Ground-state phase diagram of the hard-core lattice gas on the maple-leaf lattice

The infinite maple-leaf lattice consists of the integer points (x, y) with x + 3y not divisible by 7, with metric R² = x² + xy + y². Each site has an occupation n = 0 or 1, and H = Σ V nᵢnⱼ − Σ μ nᵢ, counting each pair once, with couplings labelled by symmetry class. No two particles may form a pair of class 1, 1′ or 1″.

class | R² | example | pairs per site
1 | 1 | (1,0) to (2,0) | 1
1′ | 1 | (1,0) to (0,1) | 1
1″ | 1 | (0,1) to (1,1) | 1/2
2 | 3 | (−1,0) to (0,1) | 1
2″ | 3 | (1,0) to (0,2) | 1/2

Bound the ground-state energy per site, E₀, for all real V₂, V₂″ and μ.

With spatial averages θ = ⟨n⟩ and P = ⟨nᵢnⱼ⟩, the energy per site is E = −μθ + V₂P₂ + (1/2)V₂″P₂″. An inequality that holds in every state of a small cluster can be averaged over all the cluster's symmetry images. That makes it a linear constraint on these moments in any configuration, periodic or not. Below, a, b, c, … are the values on a cluster's sites, in order, and brackets give the classes of their pairs.

On the pair a (−1,0), b (0,1) [in class 2], L₁ = ⟨b(1−a)⟩ = θ − P₂ ≥ 0.
On (1,0), (0,2) [in class 2″], L₂ = ⟨b(1−a)⟩ = θ − P₂″ ≥ 0.
On the rhombus a (1,0), b (0,1), c (1,1), d (0,2) [ab, ac, bc, bd, cd excluded; ad in class 2″], the integer N = a+b+c+d has ⟨N⟩ = 4θ and ⟨N²⟩ = 4θ + 2P₂″, so (N−1)(N−2) ≥ 0 gives L₃ = 1 − 4θ + P₂″ ≥ 0.
On a (1,−1), b (1,0), c (2,0), d (0,1), e (1,1) [ab, bc, bd, be, ce, de excluded; ad in 2; ac in 2″], L₄ = ⟨a(1−c)(1−e) + (1−a)(1−b)(1−d)(1−e)⟩ = 1 − 3θ + P₂ − P₂″ ≥ 0.
On a (2,−1), b (1,0), c (2,0), d (0,1), e (1,1), f (2,1), g (0,2), add these lines, whose means follow the arrows:
  2f − (a + b + c + d + e) → −3θ
  −3fg → −3P₂
  3bg → 3P₂″
  ae + cd − 2bf → 0, in a further class 2′, with R² = 3
  ad + af − 2df → 0, in a further class 3′, with R² = 4
Over 21 allowed states the least sum is −1, so L₅ = 1 − 3θ − 3P₂ + 3P₂″ ≥ 0.
On a (1,0), b (2,0), c (0,1), d (1,1), e (2,1), f (0,2), g (2,2), k (0,3), l (1,3), add:
  3a + 2f − (k + l) − 2e − 3(b + c) − 4d → −9θ
  5ef + dk + el + fl + gk → 9P₂
  −9af → −9P₂″
  3bc − 3ae → 0, in class 2′
  2ck − 2bf → 0, in a further class 3, with R² = 4
  ce − bg → 0, in class 3′
  dl − ek → 0, in a further class 3″, with R² = 4
Over 52 allowed states the least sum is −4, so L₆ = 4 − 9θ + 9P₂ − 9P₂″ ≥ 0.

These, with the obvious P₂ ≥ 0 and P₂″ ≥ 0, enclose a polytope with 9 vertices. As E is linear, its least value at a vertex bounds E₀ from below.

vertex | k with Lₖ = 0 | θ | P₂ | P₂″ | E
I | 1, 2 | 0 | 0 | 0 | 0
II | 3, 5 | 1/4 | 1/12 | 0 | (V₂ − 3μ)/12
III | 1, 2, 3, 4, 5 | 1/3 | 1/3 | 1/3 | (2V₂ + V₂″ − 2μ)/6
IV | 2, 6 | 2/9 | 0 | 2/9 | (V₂″ − 2μ)/9
V | 1, 5 | 1/6 | 1/6 | 0 | (V₂ − μ)/6
VI | 3 | 1/4 | 0 | 0 | −μ/4
VII | 2, 4, 6 | 5/18 | 1/9 | 5/18 | (4V₂ + 5V₂″ − 10μ)/36
VIII | 4, 6 | 5/18 | 0 | 1/6 | (3V₂″ − 10μ)/36
IX | 3, 4 | 2/7 | 0 | 1/7 | (V₂″ − 4μ)/14

Periodic structures realize these:
I: the empty lattice.
II: particles only where 2x − y ≡ 2, 6, 10 mod 14 (12-site cell).
III: particles only where x − y ≡ 0 mod 3 (18-site cell).
IV: particles only where 2x − y ≡ 1, 6, 12, 16 mod 21 (18-site cell).
V: particles only where x − 4y ≡ 3, 6, 12 mod 21 (18-site cell).
VI: particles only at (0,−1), (2,−1), (0,1), (2,1), (0,3), (0,5), with periods (6,−2), (2,4) (24-site cell).
VII: particles only where 3x − 5y ≡ 1, 3, 5, 16, 18, 20, 22, 31, 32, 41 mod 42 (36-site cell).
VIII: particles only where 4x + 5y ≡ 1, 3, 9, 11, 17, 19, 25, 27, 34, 36 mod 42 (36-site cell).
IX: particles only at (2,−2), (4,−2), (−2,−1), (0,−1), (2,0), (−2,1), (0,1), (3,1), (−1,3), (2,3), (4,3), (0,4), with periods (7,0), (0,7) (42-site cell).

As all 9 are realized, the bound is always exact. A realized vertex is a ground state wherever no adjacent vertex (in brackets) is lower, for example:
III: 2μ ≥ 2V₂ + V₂″ (I), μ ≥ 3V₂ + 2V₂″ (II), μ ≥ V₂ + V₂″ (V), 2μ ≥ 8V₂ + V₂″ (VII), μ ≥ 7V₂ + 2V₂″ (IX).
IV: 2μ ≥ V₂″ (I), 4V₂ + V₂″ ≥ 2μ (VII), V₂″ + 2μ ≤ 0 (VIII).
V: μ ≥ V₂ (I), V₂ + μ ≤ 0 (II), V₂ + V₂″ ≥ μ (III).
VI: μ ≥ 0 (I), V₂ ≥ 0 (II), 2V₂″ ≥ μ (IX).
VII: 8V₂ + V₂″ ≥ 2μ (III), 2μ ≥ 4V₂ + V₂″ (IV), 2V₂ + V₂″ ≤ 0 (VIII).
VIII: V₂″ + 2μ ≥ 0 (IV), 2V₂ + V₂″ ≥ 0 (VII), 3V₂″ + 2μ ≤ 0 (IX).
IX: 7V₂ + 2V₂″ ≥ μ (III), μ ≥ 2V₂″ (VI), 3V₂″ + 2μ ≥ 0 (VIII).

The last table starts from the box in which each moment has its own range, and admits the Lₖ by cluster size. It counts the region's vertices and those that a structure realizes. The searches whose results were kept took 0.2 s, with candidate clusters and inequalities already listed.

inequalities | vertices | realized | relative volume
none | 8 | 1 | 151
up to 2 sites | 5 | 1 | 50.4
up to 4 sites | 5 | 3 | 1.23
up to 5 sites | 6 | 4 | 1.13
up to 7 sites | 7 | 6 | 1.01
up to 9 sites | 9 | 9 | 1.00